The saturation field of the Hubbard model on the plaquette ladder

Spin-½ electrons move on an infinite one-dimensional lattice with sites A, B, C and D in each cell. Each cell's bonds, with the far end's cell offset in brackets, are of three types:
  α (in plaquettes): A–B, C–D, with t = 1
  β (in plaquettes): A–C, B–D, with t = 1
  γ (between plaquettes): B–A(1), D–C(1), with t = 0.8
Each site has three bonds.

  H = −Σ_bonds t T_ij + Σ_sites U d_i,

with T_ij = Σ_σ (c†_iσ c_jσ + h.c.), n_i = n_i↑ + n_i↓ and d_i = n_i↑ n_i↓. Here U = 2. There is n = 1 electron per site. A field adds −ω times the total Sᶻ. What is the least ω = ω_c at which the state with all spins up is a ground state?

Bounds are rounded outwards (lower ones down, upper ones up), and Lanczos's values of Δ up; a tiny safety margin can shift even round values. Percentages come from the printed bounds.

A lower bound on ω_c. The polarized state cannot hop, and is an eigenstate of H with energy 0 per site. If one flipped spin changes H by Δ, a dilute gas of them wins for ω < −Δ. Apply S⁻_A − S⁻_B − S⁻_C + S⁻_D, summed over the cells R with phase exp(ikR) at k = 0. Lanczos's recursion from this state has the diagonal elements 0, 2, 2, 2, 2 and squared couplings 10.56, 392/33, ≈6.5179, ≈7.7630. Numbers marked ≈ are rounded from exact fractions, which the later steps use. Two vectors give Δ = 1 − √(1 + 10.56) ≤ −2.4000, and further ones −3.3595, −3.6043 and −3.6941.
A larger basis has every configuration, up to translation, that H reaches in a few steps from a flip within one site. With 160 of them, the lowest Δ is about −3.786 at k = 0, −3.758 at π/6, −3.673 at π/3, −3.533 at π/2, −3.343 at 2π/3, −3.111 at 5π/6 and −2.904 at π. At k = 0 the proved bounds are:
steps | configurations | ω_c is at least
1 | 16 | 2.3999
2 | 32 | 3.3632
3 | 48 | 3.6291
4 | 64 | 3.7206
6 | 96 | 3.7723
9 | 144 | 3.7853
12 | 192 | 3.7869
The flip can also fall apart. A hole at k = 0 changes H by at most −2.8000, and a distant down electron at k = 0 by at most −0.8000, so ω_c ≥ 3.6, which is no better.

An upper bound. Spread the terms of one cell of H − ωSᶻ − μ Σ n_i over equivalent places in a cluster operator h, or in several (I, II, …). The whole is then a positive sum of symmetric copies of these, so if all spins up is lowest in each, it is an exact ground state. The table has the least ω for which this was proved, with each type of term's total shared equally and with the shares optimized. In equal sharing, each of several clusters counts once for every symmetric copy that it has per cell. All sites are equivalent. Sites are named by position, so B1 is site B of cell 1.
row | sites | bonds | equal weights | optimized | excess over 3.7869 | seconds
(a) | A0 C0; A0 B0; B0 A1 | 1β; 1α; 1γ | 5.083 | 4.689 | 24% | <0.1
(b) | A0 B0 C0; B0 D0 A1 | 1α 1β; 1β 1γ | 5.647 | 4.380 | 16% | 0.2
(c) | A0 B0 D0 A1 | 1α 1β 1γ | 5.281 | 4.215 | 11% | 0.1
(d) | A0 B0 C0 D0 A1 | 2α 2β 1γ | 4.574 | 4.119 | 8.8% | 0.3
(e) | A0 B0 C0 D0 A1 C1 | 2α 3β 2γ | 4.348 | 4.049 | 6.9% | 0.7
(f) | A0 B0 C0 D0 A1 B1 C1 | 3α 3β 2γ | 4.606 | 3.999 | 5.6% | 4

Row (a), with sites numbered from 1 as listed, has bonds β 12 in I, α 12 in II and γ 12 in III. At ω = 4.69 and μ = 0.491, take
  h on I = −2 T_12 + 2.856(d_1 + d_2)/2 − 0.659(n_1 + n_2)/2 − 6.7(Sᶻ_1 + Sᶻ_2)/2.
  h on II = −2 T_12 + 2.853(d_1 + d_2)/2 − 0.658(n_1 + n_2)/2 − 6.702(Sᶻ_1 + Sᶻ_2)/2.
  h on III = −1.6 T_12 + 2.291(d_1 + d_2)/2 − 0.647(n_1 + n_2)/2 − 5.358(Sᶻ_1 + Sᶻ_2)/2.
All spins up has −4.009, −4.009 and −3.326. With Sᶻ lower by ½, 1, 3/2, … the lowest levels exceed that by about 0.005, 0.0008, 3.35, 6.70 on I; 0.005, 0.001, 3.36, 6.70 on II; 0.06, 0.0009, 2.74, 5.36 on III. So ω_c ≤ 4.69. The table's 4.689 has a separate certificate, not shown, with less rounded coefficients.

Row (b) has bonds α 12, β 13 in I and β 12, γ 13 in II. At ω = 4.39 and μ = 0.873, take
  h on I = −2 T_12 − 1.272 T_13 + 3.249 d_1 + 1.277 d_2 + 0.149 d_3 − 1.521 n_1 − 0.536 n_2 + 0.028 n_3 − 5.125 Sᶻ_1 − 3.135 Sᶻ_2 − 1.997 Sᶻ_3.
  h on II = −0.728 T_12 − 1.6 T_13 + 2.311 d_1 − 0.169 d_2 + 1.183 d_3 − 1.089 n_1 + 0.151 n_2 − 0.525 n_3 − 3.648 Sᶻ_1 − 1.145 Sᶻ_2 − 2.51 Sᶻ_3.
All spins up has −7.1575 and −5.1145. The levels exceed that by about 0.13, 0.007, 1.17, 2.31, 6.85, 10.26 on I; 0.04, 0.006, 0.67, 1.46, 4.81, 7.30 on II. So ω_c ≤ 4.39. The table's 4.380 has a separate certificate.

Row (d) has bonds α 12 34, β 13 24, γ 25. At ω = 4.12 and μ = 0.995, take
  h = −1.831 T_12 − 0.169 T_34 − 0.168 T_13 − 1.832 T_24 − 1.6 T_25 + 1.33 d_1 + 4.686 d_2 − 0.299 d_3 + 1.331 d_4 + 0.952 d_5 − 0.661 n_1 − 2.339 n_2 + 0.153 n_3 − 0.661 n_4 − 0.472 n_5 − 2.947 Sᶻ_1 − 7.742 Sᶻ_2 − 0.498 Sᶻ_3 − 2.948 Sᶻ_4 − 2.345 Sᶻ_5.
All spins up has −12.22. The levels exceed that by about 0.01, 0.001, 0.19, 0.60, 2.11, 3.08, 4.83, 5.77, 12.25, 16.48. So ω_c ≤ 4.12. The table's 4.119 has a separate certificate.

Row (e) has bonds α 12 34, β 13 24 56, γ 25 46. At ω = 4.05 and μ = 1.026, take
  h = −2(T_12 + T_34)/2 − 0.347 T_13 − 1.613 T_24 − 0.04 T_56 − 1.6(T_25 + T_46)/2 + 1.674(d_1 + d_3)/2 + 5.631(d_2 + d_4)/2 + 0.695(d_5 + d_6)/2 − 0.872(n_1 + n_3)/2 − 2.85(n_2 + n_4)/2 − 0.382(n_5 + n_6)/2 − 3.899(Sᶻ_1 + Sᶻ_3)/2 − 9.86(Sᶻ_2 + Sᶻ_4)/2 − 2.441(Sᶻ_5 + Sᶻ_6)/2.
All spins up has −12.204. The levels exceed that by about 0.11, 0.0009, 0.56, 0.97, 1.66, 2.20, 3.39, 4.24, 6.63, 8.34, 12.87, 16.20. So ω_c ≤ 4.05. The table's 4.049 has a separate certificate.

Row (f) is best, and equal weights reach only 4.348. Result: 3.7869 ≤ ω_c ≤ 3.999. So no larger complex can lie more than 0.2121 per flip below the best of the trial states. The upper bound comes from row (f), by a separate certificate that is not shown.